The transverse-field Ising model on an open chain of 15, at Γ = 1

With Pauli matrices on 15 sites, H = C − Γ Σ Xᵢ and C = Σ J ZᵢZⱼ over 14 bonds:
J = 2 on 1–2, 14–15
J = 1 on 2–3, 3–4, 5–6, 7–8, 8–9, 10–11, 12–13, 13–14
J = −1 on 4–5, 6–7, 9–10, 11–12
Bound the lowest energy E₀.

Bounds are rounded outwards (lower ones down, upper ones up), and the values g(b) are rounded down before they are summed. Errors come from the printed bounds.

C is least, −16, in 2 configurations, such as {2,4,5,8,11,12,14} down. So −16 − 15×1 = −31 ≤ E₀ ≤ −16. Give each site half of its bonds' energy, of size at most ½Σ|J|. Xᵢ anticommutes with that, so E₀ ≥ −13×√(1² + 1²) − 2×√(1² + 1.5²) ≥ −21.991.

No off-diagonal element is positive, so E₀ ≥ min Hψ/ψ over configurations, for any ψ > 0 (Barta). Take ψ = r^(C/2) with r = 0.65. If flipping site i raises C by 2bᵢ, then Hψ/ψ = Σ g(bᵢ) with g(b) = −b/2 − 0.65ᵇ, which is at least −1.775 at b = 3, −1.423 at 2, −1.15 at 1, −1 at 0, −1.039 at −1, −1.367 at −2, −2.142 at −3. The worst configuration at each value of C:
C | configurations | down spins of the worst | Hψ/ψ
−16 | 2 | {2,4,5,8,11,12,14} | 2g(3) + 13g(2) ≥ −22.049
−14 | 24 | {1,3,6,7,9,10,14} | 2g(3) + 11g(2) + 2g(0) ≥ −21.203
−12 | 136 | {1,3,6,7,9,10,13} | g(3) + 12g(2) + g(−1) + g(−2) ≥ −21.257
−10 | 488 | {2,4,5,8,11,12} | g(3) + 11g(2) + g(0) + g(−2) + g(−3) ≥ −21.937
−8 | 1256 | {1,3,6,7,9,10} | g(3) + 10g(2) + g(0) + 2g(−2) + g(−3) ≥ −21.881
−6 | 2488 | {2,4,5,8,11} | g(3) + 9g(2) + g(0) + 3g(−2) + g(−3) ≥ −21.825
−4 | 3960 | {4,5,8,11,12} | 9g(2) + 2g(0) + 2g(−2) + 2g(−3) ≥ −21.825
−2 | 5192 | {1,2,3,6,7,9,10} | 8g(2) + 2g(0) + 3g(−2) + 2g(−3) ≥ −21.769
0 | 5676 | {6,7,9,10} | 7g(2) + 2g(0) + 4g(−2) + 2g(−3) ≥ −21.713
2 | 5192 | {1,2,3,4,6,7,9,10} | 6g(2) + 2g(0) + 5g(−2) + 2g(−3) ≥ −21.657
4 | 3960 | {5,6,7,9,10} | 5g(2) + 2g(0) + 6g(−2) + 2g(−3) ≥ −21.601
6 | 2488 | {1,2,3,4,7,9,10} | 4g(2) + 2g(0) + 7g(−2) + 2g(−3) ≥ −21.545
8 | 1256 | {5,6,9,10} | 3g(2) + 2g(0) + 8g(−2) + 2g(−3) ≥ −21.489
10 | 488 | {1,2,3,4,7,8,9,10} | 2g(2) + 2g(0) + 9g(−2) + 2g(−3) ≥ −21.433
12 | 136 | {5,6,10} | g(2) + 2g(0) + 10g(−2) + 2g(−3) ≥ −21.377
14 | 24 | {1,2,3,4,7,8,9} | 2g(0) + 11g(−2) + 2g(−3) ≥ −21.321
16 | 2 | {5,6,10,11} | 13g(−2) + 2g(−3) ≥ −22.055
So Barta's bound is E₀ ≥ −22.055.

The eigenvector certifies −20.05382 ≤ E₀ ≤ −20.05381. It has mean X ≈ 0.64, and weight ≈ 0.15 on the 2 minima of C. Optimized Barta and Rayleigh bounds, with sizes counted after symmetry, and errors from that upper end relative to the 4.05381 that it gains below −16:
  log ψ ∝ C (1 parameter): −22.044 (49%) and −19.695 (8.9%)
  a weight per bond (7 parameters): −21.985 (48%) and −19.725 (8.1%)
  + ZᵢZⱼ at distance 2 (14 parameters, 0.5 s): −20.807 (19%) and −19.953 (2.5%)
  + all ZᵢZⱼ (56 parameters, 3 s): −20.364 (7.7%) and −20.035 (0.46%)
  + any function of each bᵢ (56 parameters, 0.4 s): −20.364 (7.7%) and −20.035 (0.46%)
Minimizing ⟨H⟩ subject only to ⟨O†O⟩ ≥ 0 needs no enumeration. It gives −20.565 (13%; 176 moments) with O spanned by 1 and single Paulis, −20.565 (13%; 309 moments) with bond ZZ too and −20.142 (2.2%; 1615 moments, 2 s) with all bond strings.

The two simple lower bounds at other fields, each retuned:
Γ | anticommutation ≥ | r | Barta ≥ | E₀ ≤
0.25 | −16.45 | 0.391 | −16.53 | −16.22
3 | −47.82 | 0.8495 | −47.84 | −46.66
10 | −150.88 | 0.9513 | −150.89 | −150.49